The anatomy of a DQG certificate for 1,3,4-thiadiazole (C₂H₂N₂S) with C1–H1 at 1.8 Å, (10e, 10o)

The model geometry is planar C2v, with these bond lengths in Å: C1–N1, C2–N2 1.28; each C–S 1.74; N1–N2 1.32; C1–H1, C2–H2 1.07. Angles: C2–S–C1 85°, H1–C1–S 122°. From there C1–H1 is set to 1.8 Å, the pieces moving rigidly. H is the Coulomb Hamiltonian of 10 electrons in the 10 natural orbitals of a ¹A′ CASSCF/6-31G solution, with 17 inner orbitals (15 a′, 2 a″) kept full. This finite model is defined by its integrals in double precision, and its lower bounds say nothing about the continuum.

Orbitals (Cs labels; main atomic weights):
1 (a′): σ(C2–N2); N2 2p 52%, C2 2p 23%
2 (a′): σ(N1–N2); N2 2p 43%, N1 2p 38%
3 (a″): π(N1–N2, C2–N2); N2 2p 47%, N1 2p 28%
4 (a″): π(C1–N1); C1 2p 39%, N1 2p 28%, C2 2p 25%
5 (a′): σ(C1–H1); H1 1s 45%, C1 2p 37%
6 (a′): σ*(C1–H1); H1 1s 54%, C1 2p 28%
7 (a″): π*(C1–N1, C1–S); C1 2p 46%, N1 2p 27%
8 (a″): π*(N1–N2, C2–N2); N2 2p 43%, C2 2p 34%
9 (a′): σ*(N1–N2); N1 2p 33%, N2 2p 27%, N2 2s 19%
10 (a′): σ*(C2–N2); N2 2p 37%, C2 2p 23%, C2 2s 21%

The determinant Φ with occupations |2222200000⟩ lies at −582.9589 hartree. E is H's lowest singlet eigenvalue, in millihartree (mEh) from there, and −E will be called the correlation energy. Which spin and symmetry blocks of the D, Q and G conditions carry the lower bound, and which squares hold its slack?

Energy bounds are rounded outwards (lower ones down, upper ones up). The gaps and percentages that follow come from the printed numbers, except the channels' shares in Φ and Ψ, which are rounded to add up to 100%.

⟨H⟩ is linear in the one- and two-electron density matrices (the moments), so its minimum under conditions that every state obeys is a lower bound, here certified in interval arithmetic. The minimizing moments are called the optimum. With annihilators a, occupations n = a†a and their total N, ⟨B†B⟩ ≥ 0 for any linear combination B of monomials aa (D), a†a† (Q) or a†a (G). The moments are spin-invariant, and obey the sum rules ⟨X(N − 10)⟩ = ⟨XS_z⟩ = 0 for X = 1 or a†a. So the 10 electrons form 15 singlet and 30 triplet pairs, as do the 10 holes. The singlet operators are P(p,q) = (a_p↑a_q↓ + a_q↑a_p↓)/√2, P(p,p) = a_p↑a_p↓ and C(p,q) = (a†_p↑a_q↑ + a†_p↓a_q↓)/√2, and the triplets are represented by R(p,q) = a_p↑a_q↑ and M(p,q) = a†_p↑a_q↓. Each condition thus splits into a singlet and a triplet channel, which are matrices with a row for each operator.

Full CI (9,772 ¹A′ functions) gives a state Ψ with the leading weights |2222200000⟩ 0.836, |2222020000⟩ 0.060, |2220202000⟩ 0.023, |2211201100⟩ 0.016, |2202200200⟩ 0.0079, |2221111000⟩ 0.0066 and occupations 1.980, 1.974, 1.938, 1.901, 1.858, 0.142, 0.093, 0.068, 0.025, 0.020. Ψ proves E ≤ −185.4 and is numerically exact, so a lower bound's gap to that is its own slack. DQG gives E ≥ −211.5 in 2.3 s, a gap of 26.1 mEh, or 14% of the correlation energy.

The multipliers found write H − L = Σ w B†B, with L the bound and w ≥ 0 in mEh, up to the sum rules and the spin average. So in Φ the squares add up to −L = 211.5 mEh. These are the largest, with the leading terms of each normalized B (all such details are uncertified).
block | terms of B that annihilate Φ | its other terms | w | ⟨B†B⟩ in Φ | product
G singlet A′ | 0.37 C(2,9) − 0.31 C(1,9) + 0.30 C(2,10) + … | 0.30 C(5,5) − 0.22 C(1,1) − 0.14 C(2,2) + 0.13 C(4,4) − 0.11 C(8,3) + … | 1860 | 0.024 | 44.6
G singlet A′ | 0.74 C(5,6) + 0.35 C(4,7) − 0.24 C(7,7) + … | 0.22 C(6,5) + 0.19 C(5,5) − 0.18 C(4,4) + 0.12 C(7,4) + 0.04 C(7,3) + … | 470 | 0.067 | 31.5
G singlet A′ | 0.52 C(1,10) − 0.41 C(2,9) + 0.26 C(4,8) + … | 0.14 C(1,1) − 0.13 C(2,2) + 0.10 C(8,4) − 0.09 C(7,3) + 0.04 C(10,1) + … | 1270 | 0.024 | 30.5
G singlet A′ | 0.40 C(6,6) − 0.35 C(4,7) − 0.31 C(2,9) + … | 0.39 C(5,5) − 0.18 C(2,2) − 0.11 C(1,1) − 0.09 C(3,3) − 0.08 C(7,4) + … | 1000 | 0.023 | 23.0
That is 61% of the sum.

In Ψ they add up to the gap, and the bound would be exact if every B annihilated Ψ. These are the largest there.
block | terms of B that annihilate Φ | its other terms | w | ⟨B†B⟩ in Ψ | product
G singlet A′ | 0.37 C(2,9) − 0.31 C(1,9) + 0.30 C(2,10) + … | 0.30 C(5,5) − 0.22 C(1,1) − 0.14 C(2,2) + 0.13 C(4,4) − 0.11 C(8,3) + … | 1860 | 0.00095 | 1.77
G singlet A′ | 0.52 C(1,10) − 0.41 C(2,9) + 0.26 C(4,8) + … | 0.14 C(1,1) − 0.13 C(2,2) + 0.10 C(8,4) − 0.09 C(7,3) + 0.04 C(10,1) + … | 1270 | 0.0014 | 1.78
G singlet A′ | 0.40 C(6,6) − 0.35 C(4,7) − 0.31 C(2,9) + … | 0.39 C(5,5) − 0.18 C(2,2) − 0.11 C(1,1) − 0.09 C(3,3) − 0.08 C(7,4) + … | 1000 | 0.0014 | 1.40
G singlet A″ | 0.51 C(6,7) − 0.46 C(2,4) + 0.38 C(5,4) + … | −0.02 C(7,5) − 0.02 C(6,4) + … | 92.9 | 0.013 | 1.21
That is 24% of the sum.

Each channel's share of those two sums, over all its squares before rounding, and the bound without it:
channel | rows | in Φ | in Ψ | E ≥ without it | factor on the gap
D singlet | 55 | 6% | 5% | −216.7 | ×1.20
D triplet | 45 | < 1% | 6% | −212.6 | ×1.04
Q singlet | 55 | 5% | 4% | −215.5 | ×1.15
Q triplet | 45 | < 1% | 6% | −211.9 | ×1.02
G singlet | 100 | 68% | 63% | −2075 | ×72.4
G triplet | 100 | 21% | 16% | −231.7 | ×1.77

Without the G singlet, the optimum violates G, for example on orbitals 3 [π(N1–N2, C2–N2)], 4 [π(C1–N1)], 7 [π*(C1–N1, C1–S)] and 8 [π*(N1–N2, C2–N2)]. Take B₁ = a†₈↑a₇↑ and B₂ = a†₃↑a₄↑.
rounded mean of | Ψ | optimum
B₁†B₁ = n₇↑(1−n₈↑) = n₇↑ − n₇↑n₈↑ | 0.044 | 0.128
B₂†B₂ = (1−n₃↑)n₄↑ = n₄↑ − n₃↑n₄↑ | 0.029 | 0.051
B₁†B₂ = a†₇↑a₈↑a†₃↑a₄↑ = a†₃↑a†₇↑a₈↑a₄↑ | 0.011 | 0.272
In the last column the cross term's size exceeds the Cauchy–Schwarz limit √(0.128×0.051) = 0.081. For B = B₁ − B₂, ⟨B†B⟩ = 0.128 + 0.051 − 2×0.272 = −0.365, against 0.051 in Ψ.

Without the G triplet, the optimum violates G, for example on orbitals 4 [π(C1–N1)], 5 [σ(C1–H1)], 6 [σ*(C1–H1)] and 7 [π*(C1–N1, C1–S)]. Take B₁ = a†₇↑a₄↓, B₂ = a†₆↑a₅↓ and B₃ = a†₅↑a₆↓.
rounded mean of | Ψ | optimum
B₁†B₁ = n₄↓(1−n₇↑) = n₄↓ − n₄↓n₇↑ | 0.941 | 0.938
B₂†B₂ = n₅↓(1−n₆↑) = n₅↓ − n₅↓n₆↑ | 0.926 | 0.926
B₃†B₃ = (1−n₅↑)n₆↓ = n₆↓ − n₅↑n₆↓ | 0.069 | 0.071
B₁†B₂ = a†₄↓a₇↑a†₆↑a₅↓ = −a†₄↓a†₆↑a₇↑a₅↓ | 0.018 | 0.020
B₁†B₃ = a†₄↓a₇↑a†₅↑a₆↓ = −a†₄↓a†₅↑a₇↑a₆↓ | 0.042 | 0.124
B₂†B₃ = a†₅↓a₆↑a†₅↑a₆↓ = −a†₅↑a†₅↓a₆↓a₆↑ | 0.247 | 0.256
For B = B₁ + 2B₂ − 6B₃, the last column gives ⟨B†B⟩ = 0.938 + 4×0.926 + 36×0.071 + 4×0.020 − 12×0.124 − 24×0.256 = −0.354, against 0.769 in Ψ.

Without the D singlet, the optimum violates D, for example on orbitals 5 [σ(C1–H1)], 6 [σ*(C1–H1)] and 7 [π*(C1–N1, C1–S)]. Take B₁ = a₅↓a₅↑, B₂ = a₆↓a₆↑ and B₃ = a₇↓a₇↑.
rounded mean of | Ψ | optimum
B₁†B₁ = n₅↑n₅↓ | 0.925 | 0.923
B₂†B₂ = n₆↑n₆↓ | 0.066 | 0.071
B₃†B₃ = n₇↑n₇↓ | 0.032 | 0.035
B₁†B₂ = a†₅↑a†₅↓a₆↓a₆↑ | −0.247 | −0.257
B₁†B₃ = a†₅↑a†₅↓a₇↓a₇↑ | −0.010 | −0.045
B₂†B₃ = a†₆↑a†₆↓a₇↓a₇↑ | 0.004 | −0.020
For B = B₁ + 3B₂ + 2B₃, the last column gives ⟨B†B⟩ = 0.923 + 9×0.071 + 4×0.035 − 6×0.257 − 4×0.045 − 12×0.020 = −0.260, against 0.173 in Ψ.

Without the Q singlet, the optimum violates Q, for example on orbitals 4 [π(C1–N1)], 5 [σ(C1–H1)] and 6 [σ*(C1–H1)]. Take B₁ = a†₆↑a†₆↓, B₂ = a†₅↑a†₅↓ and B₃ = a†₄↑a†₄↓.
rounded mean of | Ψ | optimum
B₁†B₁ = (1−n₆↑)(1−n₆↓) = 1 − n₆↑ − n₆↓ + n₆↑n₆↓ | 0.924 | 0.920
B₂†B₂ = (1−n₅↑)(1−n₅↓) = 1 − n₅↑ − n₅↓ + n₅↑n₅↓ | 0.067 | 0.072
B₃†B₃ = (1−n₄↑)(1−n₄↓) = 1 − n₄↑ − n₄↓ + n₄↑n₄↓ | 0.031 | 0.032
B₁†B₂ = a₆↓a₆↑a†₅↑a†₅↓ = a†₅↑a†₅↓a₆↓a₆↑ | −0.247 | −0.256
B₁†B₃ = a₆↓a₆↑a†₄↑a†₄↓ = a†₄↑a†₄↓a₆↓a₆↑ | −0.007 | −0.035
B₂†B₃ = a₅↓a₅↑a†₄↑a†₄↓ = a†₄↑a†₄↓a₅↓a₅↑ | 0.003 | −0.016
For B = B₁ + 3B₂ + 2B₃, the last column gives ⟨B†B⟩ = 0.920 + 9×0.072 + 4×0.032 − 6×0.256 − 4×0.035 − 12×0.016 = −0.172, against 0.177 in Ψ.

Without the D triplet, the optimum violates D, for example on orbitals 1 [σ(C2–N2)], 2 [σ(N1–N2)] and 10 [σ*(C2–N2)]. Take B₁ = a₁₀↑a₁↑ and B₂ = a₁₀↑a₂↑.
rounded mean of | Ψ | optimum
B₁†B₁ = n₁↑n₁₀↑ | 0.0047 | 0.0045
B₂†B₂ = n₂↑n₁₀↑ | 0.0057 | 0.0036
B₁†B₂ = n₁₀↑a†₁↑a₂↑ | −0.0041 | −0.0049
In the last column the cross term's size exceeds the Cauchy–Schwarz limit √(0.0045×0.0036) = 0.0040. For B = B₁ + B₂, ⟨B†B⟩ = 0.0045 + 0.0036 − 2×0.0049 = −0.0017, against 0.0022 in Ψ.

Dropping a single symmetry block of G gives these lower bounds, and factors on the gap.
symmetry | rows | singlet | triplet
A′ | 52 | −2057 (×71.7) | −231.6 (×1.77)
A″ | 48 | −220.3 (×1.34) | −211.7 (×1.01)